Lower bounds from smaller clusters, for charges (−1, +2, +1, −1) of masses (3, 1.5, 1, 1) in a plane

Four point charges move in a continuous plane, with H = Σ pᵢ²/2mᵢ + Σᵢ<ⱼ qᵢqⱼ/rᵢⱼ and ħ = 1. Particles 1 to 4 have charges −1, +2, +1, −1 and masses 3, 1.5, 1, 1. E is the bottom of the spectrum, at zero total momentum. Labels such as 12 name groups of particles. Bound E by splitting H.

Bounds are rounded outwards (lower ones down, upper ones up). Gaps, and percentages of them, come from the printed numbers.

If H is split into pieces, E is at least the sum of their ground energies. An attraction −g/r with kinetic energy νk²/2, where the momentum k is conjugate to the separation, has the ground energy −2g²/ν. An isolated pair has ν = 1/mᵢ + 1/mⱼ:
attracting pairs | g | ν | energy alone
12 | 2 | 1 | −8
13 | 1 | 4/3 | −1.5
24 | 2 | 5/3 | −4.8
34 | 1 | 2 | −1

Drop the repulsions (14, 23) and divide each particle's kinetic energy equally among its attractions. Rounded down, the pairs get ν₁₂ = 0.5; ν₁₃ = 2/3; ν₂₄ = 5/6; ν₃₄ = 1, so E ≥ −2[4/0.5 + 1/(2/3) + 4/(5/6) + 1/1] = −30.600. Better, particle 1 gives all to 12; 2 gives all to 12; 3 gives 0.5 to 13 and 0.5 to 34; 4 gives all to 24. Then ν₁₂ = ν₂₄ = 1; ν₁₃ = ν₃₄ = 0.5, and E ≥ −2[2 × 4/1 + 2 × 1/0.5] = −24.000.

At zero total momentum p₁ can be eliminated, and any combination Σcₙpₙ with cⱼ − cᵢ = 1 (and c₁ = 0) is conjugate to the separation of i and j. A semidefinite program picks
k₁₂ = p₂ + 0.35p₃ + 0.56p₄, ν₁₂ = 0.925
k₁₃ = 0.11p₂ + p₃ + 0.23p₄, ν₁₃ = 0.825
k₂₄ = −0.21p₂ + 0.17p₃ + 0.79p₄, ν₂₄ = 1.36
k₃₄ = 0.05p₂ − 0.61p₃ + 0.39p₄, ν₃₄ = 0.927
To three decimals, Σνk² is 0.997p₂² + 1.323p₃² + 1.323p₄² + 0.675p₂·p₃ + 0.663p₂·p₄ + 0.666p₃·p₄, and twice the kinetic energy is p₂² + 1.333p₃² + 1.333p₄² + 0.667p₂·p₃ + 0.667p₂·p₄ + 0.667p₃·p₄. Unrounded, the latter minus the former is positive semidefinite. So E ≥ −2[4/0.925 + 1/0.825 + 4/1.36 + 1/0.927] ≥ −19.113.

A triple can also keep part of a repulsion. Each takes a positive part of the kinetic form, which fixes its three ν (rounded here, with their shares of the isolated values; the rest of each is spent in triples that lack that pair). Its energy is at least inf (hφ)/φ for its Hamiltonian h and any φ > 0 (Barta). Here log φ is a polynomial of 255 terms in compactified distances, and Bernstein expansions verify the infimum. With optimized shares:
123: potential −0.7/r₁₂ − 1/r₁₃ + 1.06/r₂₃, with ν₁₂ = 0.3498 (35%), ν₁₃ = 0.7731 (58%), ν₂₃ = 0.4688 (28%). Its pair 12 alone would have −2.802, and the triple is above −2.8381.
124: potential −1.3/r₁₂ − 1.36/r₂₄ + 1/r₁₄, with ν₁₂ = 0.6484 (65%), ν₂₄ = 1.0211 (61%), ν₁₄ = 0.5564 (42%). Its pair 12 alone would have −5.213, and the triple is above −6.0571.
234: potential −0.64/r₂₄ − 1/r₃₄ + 0.94/r₂₃, with ν₂₄ = 0.6201 (37%), ν₃₄ = 1.4596 (73%), ν₂₃ = 0.4516 (27%). Its pair 34 alone would have −1.370, and the triple is above −1.4950.
No attraction goes to 134. So E ≥ −2.8381 − 6.0571 − 1.4950 ≥ −10.391.

From above, 200 correlated Gaussians give E ≤ −9.979, in ball arithmetic. Relative to that energy:
pieces | E ≥ | gap | seconds
pairs, equal shares | −30.600 | 207% | –
pairs, tuned shares | −24.000 | 141% | –
pairs, mixed momenta | −19.113 | 92% | 0.05
triples | −10.391 | 4.1% | 180
Thus −10.391 ≤ E ≤ −9.979, from the row for triples. Triples close 95% of the gap that pairs leave.

The rest is uncertified. The triples' own trial energies add up to −10.284, so up to about 26% of their gap comes from bounding them, and the rest from the splitting. With the repulsions dropped, the best triples would give about −18.4. In the Gaussian state the repulsion is 2.72 (14) and 0.992 (23), or 41% of the pairs' gap of 9.134. Each triple's mean in that state exceeds its bound. The last column is the loss, relative to |E|, of the best splitting without that triple and its copies.
triple | mean | excess, over all copies | loss without it
123 | −2.7167 | 0.1214 | 15%
124 | −5.9393 | 0.1178 | 35%
234 | −1.3236 | 0.1714 | 13%

The relaxations' optimal ⟨1/r⟩, beside the Gaussian state's:
pairs | coupling | pairs' optimum | triples' optimum | Gaussians
12 | −2 | 8.65 | 7.4 | 7.66
13 | −1 | 4.85 | 1.4 | 0.529
14 | +1 | dropped | 2.4 | 2.72
23 | +2 | dropped | 0.92 | 0.496
24 | −2 | 5.88 | 3.5 | 3.61
34 | −1 | 4.31 | 1.5 | 0.608